Order of two Bloch levels at Γ in a body-centred tetragonal lattice with space group I4/mcm

A particle in the infinite continuum has H = −∇² + V, with

V = −2 C₁ − 2.5 C₂
C₁ = cos 2x + cos 2y
C₂ = sin 2x sin y cos z − sin x sin 2y cos z

The coordinates are the phases bᵢ·r of the conventional cell's reciprocal basis, so ∇² = ∂x² + ∂y² + 0.75∂z², with energies in units of ħ²b₁²/2m. Reciprocal vectors G = (h, j, l) have integer entries with h + j + l even, and |G|² = h² + j² + 0.75l².

At Bloch vector k = (0, 0, 0), sector A is odd under (x, y, z) → (−x, y, z + π), (y, x, z + π) and (x, y, −z). Sector B is even under (x, y, −z) and (x, −y, z + π), and odd under (−x, y, z + π). Bound their lowest levels, E_A and E_B, and Δ = E_B − E_A.

Bounds are rounded outwards (lower ones down, upper ones up), and each term in a sum's upper bound is rounded up. Percentages, and bounds on Δ for this V, come from the printed numbers.

Term by term V ≥ −(2×2 + 2.5×2) = −9, and subdividing the cell proves V ≥ v = −4.2.

Sector A has symmetrized waves of kinetic energy 1.75, 5.75, 7.75, …, of which four are needed.

function | kinetic energy t | mean square
f₁ = cos x sin z + cos y sin z | 1.75 | 1/2
f₂ = cos 2x cos y sin z + cos x cos 2y sin z | 5.75 | 1/4
f₃ = cos 3x sin z + cos 3y sin z | 9.75 | 1/2
f₄ = sin 3x sin y sin 2z − sin x sin 3y sin 2z | 13 | 1/4

C₁f₁ = (1/2) f₁ + f₂ + (1/2) f₃
C₂f₁ = (1/4) f₄
Vf₁ = −f₁ − 2 f₂ − f₃ − 0.625 f₄

So f₁ has energy θ = 1.75 − 1 = 0.75, and squared couplings (after normalization) w₂ = 2²/2 = 2, w₃ = 1² = 1 and w₄ = 0.625²/2 = 0.1953125. W = V − v is nonnegative with mean 3.2 in f₁, so Cauchy–Schwarz gives W ≥ |Wf₁⟩⟨Wf₁|/⟨f₁, Wf₁⟩ (Aronszajn). This rank-one term lifts the lowest level of −∇² + v from −2.45 to at least E, for any E between that and the next level, 1.55, at which Σ w/(t + v − E) ≤ 3.2²/(E + 2.45) − 3.2. At E = −0.2 the left side is 2/1.75 + 1/5.75 + 0.1953125/9 ≤ 1.143 + 0.174 + 0.022 = 1.339 and the right is at least 1.351, so E_A ≥ −0.2. V averages −1 in f₂, so f₁ + u f₂ has energy (0.75 − 2 u + 2.375 u²)/(1 + 0.5 u²), and u = 0.45 gives E_A ≤ 0.31.

Sector B starts at t = 1.75, 2, 4, …, of which eleven are needed.

function | t | mean square
g₁ = sin y cos z | 1.75 | 1/4
g₂ = sin x cos y | 2 | 1/4
g₃ = sin 2x | 4 | 1/2
g₄ = sin x cos y cos 2z | 5 | 1/8
g₅ = cos 2x sin y cos z | 5.75 | 1/8
g₆ = sin 2x cos 2z | 7 | 1/4
g₇ = sin 2x cos 2y | 8 | 1/4
g₈ = sin 3y cos z | 9.75 | 1/4
g₉ = sin x cos 3y | 10 | 1/4
g₁₀ = sin 2x cos 2y cos 2z | 11 | 1/8
g₁₁ = sin x cos 3y cos 2z | 13 | 1/8

C₁g₁ = −(1/2) g₁ + g₅ + (1/2) g₈
C₂g₁ = −(1/4) g₂ + (1/4) g₃ − (1/4) g₄ + (1/4) g₆ − (1/4) g₇ + (1/4) g₉ − (1/4) g₁₀ + (1/4) g₁₁
Vg₁ = g₁ + 0.625 g₂ − 0.625 g₃ + 0.625 g₄ − 2 g₅ − 0.625 g₆ + 0.625 g₇ − g₈ − 0.625 g₉ + 0.625 g₁₀ − 0.625 g₁₁

Here θ = 1.75 + 1 = 2.75, and w₂ = 0.625² = 0.390625, w₃ = 0.625²×2 = 0.78125, w₄ = 0.625²/2 = 0.1953125, w₅ = 2²/2 = 2, w₆ = 0.625² = 0.390625, w₇ = 0.625² = 0.390625, w₈ = 1² = 1, w₉ = 0.625² = 0.390625, w₁₀ = 0.625²/2 = 0.1953125 and w₁₁ = 0.625²/2 = 0.1953125. Now W has mean 5.2, and E = −2.21 lies between −2.45 and −2.2. The sum is 0.390625/0.01 + 0.78125/2.01 + 0.1953125/3.01 + 2/3.76 + 0.390625/5.01 + 0.390625/6.01 + 1/7.76 + 0.390625/8.01 + 0.1953125/9.01 + 0.1953125/11.01 ≤ 39.063 + 0.389 + 0.065 + 0.532 + 0.078 + 0.065 + 0.129 + 0.049 + 0.022 + 0.018 = 40.410, against 5.2²/0.24 − 5.2 ≥ 107.466, so E_B ≥ −2.21. V averages 0 in g₂, so g₁ + u g₂ has energy (2.75 + 1.25 u + 2 u²)/(1 + u²), and u = −1.8 gives E_B ≤ 1.65.

So far −2.52 ≤ Δ ≤ 1.85, which leaves the order open. Now let P project on a sector's n functions of least kinetic energy, listed above or not. Ritz's upper bound ignores the rest. Schur's lower bound keeps the couplings to them, but lowers V to −4.2 among them. Aronszajn's lowers W = V + 4.2 ≥ 0 to WP(PWP)⁻¹PW, and also bounds the second level, which Temple's inequality needs.

sector | n | Ritz (upper) | Schur | Aronszajn | Temple | (upper − best lower)/splitting | time
A | 1 | 0.75 | −0.45 | −0.20 | −0.83 | 103% | 4 ms
A | 3 | 0.31 | 0.11 | 0.12 | 0.04 | 21% | 4 ms
A | 7 | 0.1865 | 0.1787 | 0.1790 | 0.1636 | 0.81% | 4 ms
A | 17 | 0.18033 | 0.18013 | 0.18014 | 0.17932 | 0.021% | 5 ms
A | 39 | 0.18016519 | 0.18016470 | 0.18016470 | 0.18016039 | 5.3×10⁻⁵% | 8 ms
B | 1 | 2.75 | −2.31 | −2.21 | no bound | 537% | 4 ms
B | 3 | 1.56 | 0.19 | 0.49 | no bound | 116% | 5 ms
B | 7 | 1.38 | 0.89 | 0.95 | −2.79 | 47% | 4 ms
B | 17 | 1.128 | 1.093 | 1.095 | 0.757 | 3.6% | 6 ms
B | 38 | 1.1064 | 1.1039 | 1.1040 | 1.0557 | 0.26% | 9 ms
B | 85 | 1.1043676 | 1.1043579 | 1.1043581 | 1.1039780 | 0.0010% | 19 ms

Hence 0.92419291 ≤ Δ ≤ 0.92420290, and A is lower. Among all the levels at this k (uncertified), E_A is band 6 and E_B is shared by bands 7 and 8.

First-order perturbation theory gives Δ = 2. Second order gives 0.75 − 2/4 − 1/8 − 0.1953125/11.25 ≈ 0.108 for A, which is provably too low, by about 7.8% of |Δ|. For B it gives 2.75 − 0.390625/0.25 − 0.78125/2.25 − 0.1953125/3.25 − 2/4 − 0.390625/5.25 − 0.390625/6.25 − 1/8 − 0.390625/8.25 − 0.1953125/9.25 − 0.1953125/11.25 ≈ −0.068, which is provably too low, by about 127% of |Δ|.

By Hellmann–Feynman, ⟨C⟩ is a level's slope in that term's amplitude. The means in the converged states are uncertified, and the last column is proved.

term | mean in f₁ | in state A | in g₁ | in state B | Δ without the term
C₁ | 1/2 | 1.02 | −1/2 | 0.09 | [−0.938, −0.937]
C₂ | 0 | 0.004 | 0 | 0.47 | [1.56, 1.57]

Removing C₁ reverses the order.